Handy–Bessis bounds for the well 0.5x⁶ + 8x⁴ + 0.5x²

A particle on the whole line has H = ½p² + V, with V = 0.5x⁶ + 8x⁴ + 0.5x² and ħ = m = 1. Bound the lowest level, E₀.

Bounds, including derived ones, are rounded outwards (lower ones down, upper ones up). Widths come from the printed numbers.

The lowest state has no node, so μₜ = ∫xᵗψ dx are the moments of a positive measure. For a test function h, (H − E)h = R with
  R = −0.5h″ + (0.5x⁶ + 8x⁴ + 0.5x² − E)h.
At E = E₀, ∫Rψ dx = 0. Taking h = xᵗ for even t gives
  0.5μₜ₊₆ + 8μₜ₊₄ + 0.5μₜ₊₂ − Eμₜ − 0.5t(t − 1)μₜ₋₂ = 0
With μ₀ = 1, in terms of E, μ₂ and μ₄,
  μ₆ = 2E − μ₂ − 16μ₄
  μ₈ = 2 − 32E + 16μ₂ + 2Eμ₂ + 255μ₄
  μ₁₀ = −32 + 510E − 243μ₂ − 32Eμ₂ − 4064μ₄ + 2Eμ₄
  μ₁₂ = 510 − 8128E + 4E² + 3872μ₂ + 508Eμ₂ + 64799μ₄ − 64Eμ₄
  μ₁₄ = −8128 + 129654E − 128E² − 61765μ₂ − 8064Eμ₂ + 4E²μ₂ − 1033616μ₄ + 1532Eμ₄

Their Hankel matrix must be positive. For instance,
  μ₂μ₆ − μ₄² = 2Eμ₂ − μ₂² − 16μ₂μ₄ − μ₄² ≥ 0
  μ₄μ₈ − μ₆² = −4E² + 4Eμ₂ + 2μ₄ + 32Eμ₄ − μ₂² − 16μ₂μ₄ + 2Eμ₂μ₄ − μ₄² ≥ 0
Where that fails, some h has R > 0, which the integral above forbids at E₀. At E = 1.2,
  h = x⁴ − 2.5x² + 2
  h″ = 12x² − 5
  R = 0.5x¹⁰ + 6.75x⁸ − 18.5x⁶ + 13.55x⁴ − 2x² + 0.1
R is positive, with minimum 0.017 at x ≈ ±0.299. As h > 0 too, the local energy E + R/h exceeds E, and E₀ > 1.2 (Barta).
At E = 1.6,
  h = x⁶ − 5x⁴ + 9.2x² − 5.8
  h″ = 30x⁴ − 60x² + 18.4
  R = 0.5x¹² + 5.5x¹⁰ − 34.9x⁸ + 66.6x⁶ − 48.8x⁴ + 12.38x² + 0.08
R is positive, with minimum 0.080 at x = 0. Here h changes sign at x ≈ ±1.17. Kept only where h < 0, so that hR < 0, the test function is a trial state of energy below E, so E₀ < 1.6.
The table has the best bounds found as more moments are used, each with an exactly checked h. Diagonalization guides the search for E. The interval's width is relative to the first excitation energy, E₁ − E₀ ≈ 3.61.

moments up to | largest parity block | E₀ | width | seconds
x⁶ | 2 | ≥ −0.1 | — | 0.02
x⁸ | 3 | ≥ −0.1 | — | 0.02
x¹⁰ | 3 | ≥ 1.23 | — | 0.03
x¹² | 4 | [1.23, 1.55] | 0.089 | 0.03
x¹⁴ | 4 | [1.28, 1.53] | 0.069 | 0.04
x¹⁶ | 5 | [1.387, 1.53] | 0.040 | 0.04
x²⁰ | 6 | [1.4202, 1.428] | 0.0022 | 0.05
x²⁴ | 7 | [1.4204, 1.4223] | 5.3×10⁻⁴ | 0.06
x²⁸ | 8 | [1.42165, 1.421768] | 3.3×10⁻⁵ | 0.06
x³² | 9 | [1.421745, 1.421767] | 6.1×10⁻⁶ | 0.07
x⁴⁰ | 11 | [1.42175148, 1.42175172] | 6.6×10⁻⁸ | 0.1

Any positive factor may multiply both the measure and the test function, which changes the recursion. With moments up to x¹², and factors scaled to the diagonalized state's size:

factor | E₀ | width
exp(−0.7x²) | [1.33, 1.67] | 0.094
exp(−2x²) | [1.36, 1.448] | 0.024
exp(−5x²) | [−4.3, 1.83] | 1.7
exp(−x⁴) | ≤ 2.5 | —
exp(−3x⁴) | ≤ 1.80 | —
exp(−6x⁴) | ≤ 2.1 | —

With the factor exp(−2x²),
  R = −0.5h″ + 4xh′ + (0.5x⁶ + 8x⁴ − 7.5x² + 2 − E)h
  0.5μₜ₊₆ + 8μₜ₊₄ − 7.5μₜ₊₂ + [2(2t + 1) − E]μₜ − 0.5t(t − 1)μₜ₋₂ = 0
At E = 1.34,
  h = x⁶ − 6x⁴ + 10x² + 15.3
  h′ = 6x⁵ − 24x³ + 20x
  h″ = 30x⁴ − 72x² + 20
  R = 0.5x¹² + 5x¹⁰ − 50.5x⁸ + 157.31x⁶ − 67.56x⁴ + 7.85x² + 0.098
R is positive, with minimum 0.098 at x = 0. Also h > 0, so E₀ > 1.34.
At E = 1.47,
  h = x⁴ − x² − 1.8
  h′ = 4x³ − 2x
  h″ = 12x² − 2
  R = 0.5x¹⁰ + 7.5x⁸ − 16.4x⁶ + 9.63x⁴ − 1.03x² + 0.046
R is positive, with minimum 0.015 at x ≈ ±0.252. Here h changes sign at x ≈ ±1.39, so E₀ < 1.47.

moments up to | E₀ with this factor | width | seconds
x⁶ | ≥ 0.2 | — | 0.01
x⁸ | [1.18, 2.4] | 0.34 | 0.02
x¹⁰ | [1.18, 1.457] | 0.077 | 0.02
x¹² | [1.36, 1.448] | 0.024 | 0.03
x¹⁴ | [1.4196, 1.448] | 0.0079 | 0.03
x¹⁶ | [1.4196, 1.4237] | 0.0011 | 0.03
x²⁰ | [1.421718, 1.42212] | 1.1×10⁻⁴ | 0.04
x²⁴ | [1.421723, 1.4217556] | 9.0×10⁻⁶ | 0.05
x²⁸ | [1.42175116, 1.4217530] | 5.1×10⁻⁷ | 0.06
x³² | [1.42175161, 1.42175169] | 2.2×10⁻⁸ | 0.08

Perturbation theory about the oscillator 8x², whose lowest state is exp(−2x²), multiplies that state by 1 + h₁ + h₂ + …, with
  h₁ = (1683x² − 1596x⁴ − 64x⁶)/3072
  h₂ = (6499035x² + 18107010x⁴ − 35969040x⁶ + 24901920x⁸ + 2079744x¹⁰ + 40960x¹²)/188743680
Its partial sums, of the terms as rounded, compare with the best bounds on E₀ as follows.

order | energy term | sum | (sum − nearer bound)/(E₁ − E₀)
0 and 1 | 1487/1024 ≈ 1.45215 | 1.45215 | 0.0084
2 | ≈ −0.03443 | 1.41772 | −0.0011
3 | ≈ 0.01134 | 1.42906 | 0.0020
4 | ≈ −0.02139 | 1.40767 | −0.0039
5 | ≈ 0.04841 | 1.45608 | 0.0095
6 | ≈ −0.13690 | 1.31918 | −0.028

Let E* be the lowest level for odd states. With test functions x exp(−2x²) h,
  R = −0.5h″ + (4x − x⁻¹)h′ + (0.5x⁶ + 8x⁴ − 7.5x² + 6 − E)h
  0.5μₜ₊₆ + 8μₜ₊₄ − 7.5μₜ₊₂ + [2(2t + 3) − E]μₜ − 0.5t(t + 1)μₜ₋₂ = 0
  μ₆ = −12 + 2E + 15μ₂ − 16μ₄
  μ₈ = 198 − 32E − 268μ₂ + 2Eμ₂ + 271μ₄
  μ₁₀ = −3348 + 542E + 4533μ₂ − 32Eμ₂ − 4620μ₄ + 2Eμ₄
At E = 4.9,
  h = x⁶ − 5x⁴ + 3.4x² + 9.5
  h′ = 6x⁵ − 20x³ + 6.8x
  h″ = 30x⁴ − 60x² + 6.8
  R = 0.5x¹² + 5.5x¹⁰ − 45.8x⁸ + 94.55x⁶ − 56x⁴ + 9.69x² + 0.25
R is positive, with minimum 0.096 at x ≈ ±0.648. Also h > 0, so E* > 4.9.
At E = 5.2,
  h = x⁴ − 0.53x² − 1.9
  h′ = 4x³ − 1.06x
  h″ = 12x² − 1.06
  R = 0.5x¹⁰ + 7.735x⁸ − 12.69x⁶ + 5.575x⁴ − 0.414x² + 0.07
R is positive, with minimum 0.062 at x ≈ ±0.208. Here h changes sign at x ≈ ±1.29, so E* < 5.2.
Moments up to x³² put E* in [5.03199560, 5.0319962], and E* − E₀ in [3.61024391, 3.61024459].